Be₂⁷⁺ at a bond length of 0.6, lowest σu state: a lower bound from the local energy, built term by term

An electron moves around two fixed nuclei on the z axis: A, of charge 4, at z = −0.3, and B, of charge 4, at z = 0.3. Its distances are a from A and b from B. E is the lowest level with angular momentum 0 about the z axis that is odd in z. In atomic units, without the constant Coulomb energy between A and B,
  H = −∇²/2 + V, with V = −4/a − 4/b.
A large variational calculation gives E ≈ −11.0172 (computed), and the continuum for this symmetry starts at 0. The task is to prove a lower bound without a basis set.

Use the prolate spheroidal coordinates λ = 5(a + b)/3 and μ = 5(a − b)/3, and let p = λ² − μ², so that λ ≥ 1, −1 ≤ μ ≤ 1 and V = −80λ/(3p). The lowest state is unique and has no nodes beyond those that its symmetry forces, so it is χ times a function of λ and μ that is even in μ, where χ = z. As ∇²χ = 0, ∇²(χf) = χΔf, where Δf = ∇²f + 2∇χ·∇f/χ. Then
  |∇λ|² = 100(λ² − 1)/(9p), |∇μ|² = 100(1 − μ²)/(9p), ∇λ·∇μ = 0, Δλ = 400λ/(9p) − 200/(9λp), Δμ = 200/(9μp) − 400μ/(9p).

The local energy of φ = χ exp(−S) is
  W = Hφ/φ = V + ΔS/2 − |∇S|²/2.
For any state ψ of this form, integration by parts gives ⟨ψ|H − W|ψ⟩ = ∫|∇ψ − ψ∇φ/φ|²/2 ≥ 0, so E ≥ inf W (Barta's inequality). Here S must be finite inside the region. It may have cusps, but no kink across a surface, which would add a delta function to W. W is concave in the coefficients of S, so optimizing them is a convex problem with one constraint for each configuration, and only a few constraints are active. Adding a multiple of f to S changes W at the rate Δf/2 − ∇S·∇f. It can raise the best bound by at most its coefficient times the sum of these rates, weighted by the active constraints' Lagrange multipliers. Limits are for ε → 0⁺. Where W diverges, the constraint is that its leading coefficient is not negative, and the rates are those of that coefficient. The rates use the printed coefficients. Multipliers and optimized values are only computed. The multipliers add up to 1, apart from those where W diverges, and negligible ones are left out. “Proved” means that W ≥ the bound, with its denominators cleared, was verified rigorously for all configurations by Bernstein subdivision. Proved bounds are rounded down, and the gaps and their percentages come from the bounds and E as printed.

Start with S = αλ, for which
  W = −100α/(9λp) − 50α²(λ² − 1)/(9p) + 40(5α − 6)λ/(9p).
With α = 2.4, E ≥ −32 is proved, which leaves a gap of 21 to the computed E.
At the optimum, the active constraints are:
  (1) λ = 1/ε + 1, μ = 0 (far away, in the midplane): W → −50α²/9, multiplier 1
  (2) λ = 1 + ε, μ = 1 (at B): εW → 50α/9 − 40/3, multiplier 4.8

Each new term comes from a scan of simple ones, with constants sized from the variational wave function. Every candidate in turn is added, with all the coefficients roughly optimized, and one is picked by how much of the gap it closes, with a penalty for a long Δf. The other candidates shown are sampled afterwards, favouring those that gain, but leaving out any that beat it or nearly tie. Pairs of the candidates shown are tried too, though some may be skipped. A pair is kept only if it looks clearly better than those tried that include the term picked and have no tiny coefficient. The search also tries dropping a term that it added earlier, or changing any constant in it. These tries are reported only when they are adopted.

Round 1. About 40 candidates are tried for a term βf, including these:
  f = ln(2 − μ²), Δf = (200(5μ² − 3)/(2 − μ²) + 400(μ⁴ − μ²)/(2 − μ²)²)/(9p).
  f = λμ², Δf = 200(3λ − μ²/λ − 3λμ²)/(9p).
  f = ln(0.5 + λ), Δf = (−200/(λ(0.5 + λ)) + 400λ/(0.5 + λ) − 100(λ² − 1)/(0.5 + λ)²)/(9p).
  f = ln(1 + λ²), Δf = (200(5λ² − 3)/(1 + λ²) + 400(λ² − λ⁴)/(1 + λ²)²)/(9p).
  f = 1/λ, Δf = −200/(9λp).
  f = ln(1 + λ² − μ²), Δf = (400(λ² − μ² − λ⁴ + μ⁴)/(1 + λ² − μ²)² − 200(6 − 5λ² − 5μ²)/(1 + λ² − μ²))/(9p).
  f = ln(5 + λ + μ) + ln(5 + λ − μ), Δf = (−200/(λ(5 + λ + μ)) + 200/(μ(5 + λ + μ)) + 400(λ − μ)/(5 + λ + μ) + 100(μ² − λ²)/(5 + λ + μ)² − 200/(λ(5 + λ − μ)) − 200/(μ(5 + λ − μ)) + 400(λ + μ)/(5 + λ − μ) + 100(μ² − λ²)/(5 + λ − μ)²)/(9p).
With all the coefficients optimized again:
  f | rates at (1), (2) | weighted sum | best β | bound
  ln(2 − μ²) | 0, 11 | 53 | 0.40 | −19.3
  λμ² | 0, −5.6 | −27 | −0.43 | −21.8
  ln(0.5 + λ) | 0, 3.7 | 18 | 1.6 | −15.3
  ln(1 + λ²) | 0, 5.6 | 27 | 1.9 | −17.0
  1/λ | 0, −5.6 | −27 | −0.84 | −16.5
  ln(1 + λ² − μ²) | 0, 22 | 110 | 0.33 | −13.8
  ln(5 + λ + μ) + ln(5 + λ − μ) | 0, 2.2 | 11 | 7.3 | −12.1
Keep ln(5 + λ + μ) + ln(5 + λ − μ), so that S = αλ + β(ln(5 + λ + μ) + ln(5 + λ − μ)).
With β = 7.4 and α = −0.52, E ≥ −12.18 is proved, which leaves a gap of 1.2.
At the optimum, the active constraints are:
  (1) λ = 1.9, μ = 1 (on the axis, 0.27 from B): multiplier 0.81
  (2) λ = 1, μ = 0.67 (between A and B, 0.099 from B): multiplier 0.19
Constraint (1) lies on μ = 1, where
  W = −100β/(9λ(4 + λ)(λ² − 1)) + 100β/(9(4 + λ)(λ² − 1)) + 200βλ/(9(4 + λ)(λ² − 1)) − 50β/(9(4 + λ)²) − 100β/(9λ(6 + λ)(λ² − 1)) − 100β/(9(6 + λ)(λ² − 1)) + 200βλ/(9(6 + λ)(λ² − 1)) − 50β/(9(6 + λ)²) − 100α/(9λ(λ² − 1)) + 40(5α − 6)λ/(9(λ² − 1)) − 50(α + β/(4 + λ) + β/(6 + λ))²/9.

Round 2. About 35 candidates are tried for a term γf, including these:
  f = ln(λ² + μ²), Δf = 200(2 + 3λ² + 3μ²)/(9(λ² + μ²)²).
  f = λμ².
  f = μ⁶, Δf = 200(7μ⁴ − 9μ⁶)/(3p).
  f = μ⁴/λ², Δf = 200(10μ²/λ² − μ⁴/λ⁴ − 15μ⁴/λ²)/(9p).
  f = ln(1.5 − μ²), Δf = (200(5μ² − 3)/(1.5 − μ²) + 400(μ⁴ − μ²)/(1.5 − μ²)²)/(9p).
  f = 1/λ², Δf = −200(1/λ⁴ + 1/λ²)/(9p).
  f = ln(λ), Δf = 100(3 − 1/λ²)/(9p).
With all the coefficients optimized again:
  f | rates at (1), (2) | weighted sum | best γ | bound
  ln(λ² + μ²) | −7.0, 36 | 1.2 | 0.024 | −12.12
  λμ² | −21, 28 | −12 | −0.040 | −11.77
  μ⁶ | −26, 39 | −14 | −0.012 | −12.02
  μ⁴/λ² | −0.81, 29 | 4.9 | 0.0080 | −12.10
  ln(1.5 − μ²) | 17, −27 | 8.6 | 0.025 | −12.01
  1/λ² | 3.9, −40 | −4.4 | −0.041 | −12.04
  ln(λ) | −4.0, 20 | 0.56 | 0.061 | −12.12
Keep λμ², so that S = αλ + β(ln(5 + λ + μ) + ln(5 + λ − μ)) + γλμ².
With γ = −0.04, β = 6 and α = −0.009, E ≥ −11.78 is proved, which leaves a gap of 0.76.
At the optimum, the active constraints are:
  (1) λ = 2.12, μ = 0.86 (0.38 from B): multiplier 0.78
  (2) λ = 1, μ = 0.7 (between A and B, 0.090 from B): multiplier 0.22

Round 3. About 35 candidates are tried for a term δf, including these:
  f = μ²/(5 + λ), Δf = (200(3 − 5μ²)/(5 + λ) + 200μ²/(λ(5 + λ)²) − 400λμ²/(5 + λ)² + 200μ²(λ² − 1)/(5 + λ)³)/(9p).
  f = ln(λ² + μ²).
  f = ln(3 + λ²), Δf = (200(5λ² − 3)/(3 + λ²) + 400(λ² − λ⁴)/(3 + λ²)²)/(9p).
  f = 1/λ.
  f = ln(2 + μ²), Δf = (200(3 − 5μ²)/(2 + μ²) + 400(μ⁴ − μ²)/(2 + μ²)²)/(9p).
  f = μ²/λ, Δf = 200(1/λ − 2μ²/λ)/(3p).
  f = ln(0.2 + μ²), Δf = (200(3 − 5μ²)/(0.2 + μ²) + 400(μ⁴ − μ²)/(0.2 + μ²)²)/(9p).
With all the coefficients optimized again:
  f | rates at (1), (2) | weighted sum | best δ | bound
  μ²/(5 + λ) | −0.11, 2.5 | 0.46 | 0.29 | −11.70
  ln(λ² + μ²) | −6.7, 35 | 2.5 | 0.032 | −11.73
  ln(3 + λ²) | −3.75, 10.9 | −0.53 | −1.3 | −11.19
  1/λ | 2.5, −22 | −2.9 | −0.29 | −11.39
  ln(2 + μ²) | −0.74, 4.9 | 0.50 | 0.062 | −11.75
  μ²/λ | 1.1, 5.9 | 2.2 | 0.027 | −11.74
  ln(0.2 + μ²) | −3.0, 1.1 | −2.1 | no gain (meaning under about 1% of what is left to gain)
Some of their pairs, including the one that looked best, as δf + ηg:
  f | g | best δ, η | bound
  μ²/(5 + λ) | 1/λ | −0.73, −0.39 | −11.09
  ln(λ² + μ²) | ln(3 + λ²) | −0.0046, −1.3 | −11.19
  ln(3 + λ²) | 1/λ | −1.2, −0.034 | −11.18
  ln(3 + λ²) | ln(2 + μ²) | −1.3, −0.030 | −11.18
Keep μ²/(5 + λ) and 1/λ, so that S = αλ + β(ln(5 + λ + μ) + ln(5 + λ − μ)) + γλμ² + δμ²/(5 + λ) + η/λ.
With η = −0.4, δ = −0.76, γ = −0.028, β = 1.5 and α = 1.134, E ≥ −11.096 is proved, which leaves a gap of 0.079.
At the optimum, the active constraints are:
  (1) λ = 2.26, μ = 0.8 (0.44 from B): multiplier 0.62
  (2) λ = 1.2, μ = 0.8 (0.12 from B): multiplier 0.38

Round 4. About 19 candidates are tried for a term ζf, including these:
  f = μ⁴, Δf = 400(5μ² − 7μ⁴)/(9p).
  f = μ²/(2 + μ²), Δf = (200(3 − 5μ²)/(2 + μ²) + 200(9μ⁴ − 7μ²)/(2 + μ²)² + 800(μ⁴ − μ⁶)/(2 + μ²)³)/(9p).
  f = ln(λ² + μ²).
  f = ln(2 + μ²).
With all the coefficients optimized again:
  f | rates at (1), (2) | weighted sum | best ζ | bound
  μ⁴ | 2.2, 12 | 5.9 | 0.0054 | −11.063
  μ²/(2 + μ²) | −0.26, −1.5 | −0.73 | −0.038 | −11.068
  ln(λ² + μ²) | −6.5, 9.0 | −0.61 | −0.019 | −11.084
  ln(2 + μ²) | −0.18, −1.0 | −0.49 | −0.066 | −11.065
Keep μ⁴, so that S = αλ + β(ln(5 + λ + μ) + ln(5 + λ − μ)) + γλμ² + δμ²/(5 + λ) + η/λ + ζμ⁴.
With ζ = 0.0054, η = −0.39, δ = −0.79, γ = −0.0285, β = 1.56 and α = 1.1144, E ≥ −11.065 is proved, which leaves a gap of 0.048.

So far, S = 1.1144λ + 1.56(ln(5 + λ + μ) + ln(5 + λ − μ)) − 0.0285λμ² − 0.79μ²/(5 + λ) − 0.39/λ + 0.0054μ⁴
gives E ≥ −11.065. The gap is 0.23% of the first one, and 0.43% of the binding energy. Optimized, all the terms give −11.063, and leaving out one that was added earlier would give:
  without ln(5 + λ + μ) + ln(5 + λ − μ): −11.59
  without λμ²: −11.22
  without μ²/(5 + λ): −11.35
  without 1/λ: −11.66

The search went further. Those steps are left out, as each gained little or was not proved, but they did lead to a better bound. The best one proved is E ≥ −11.059, which leaves a gap of 0.042, and comes from
  S = 1.099λ + 1.6(ln(5 + λ + μ) + ln(5 + λ − μ)) − 0.0238λμ² − 0.95μ²/(5 + λ) − 0.4/λ + 0.0057μ⁴ + 0.025μ²/λ.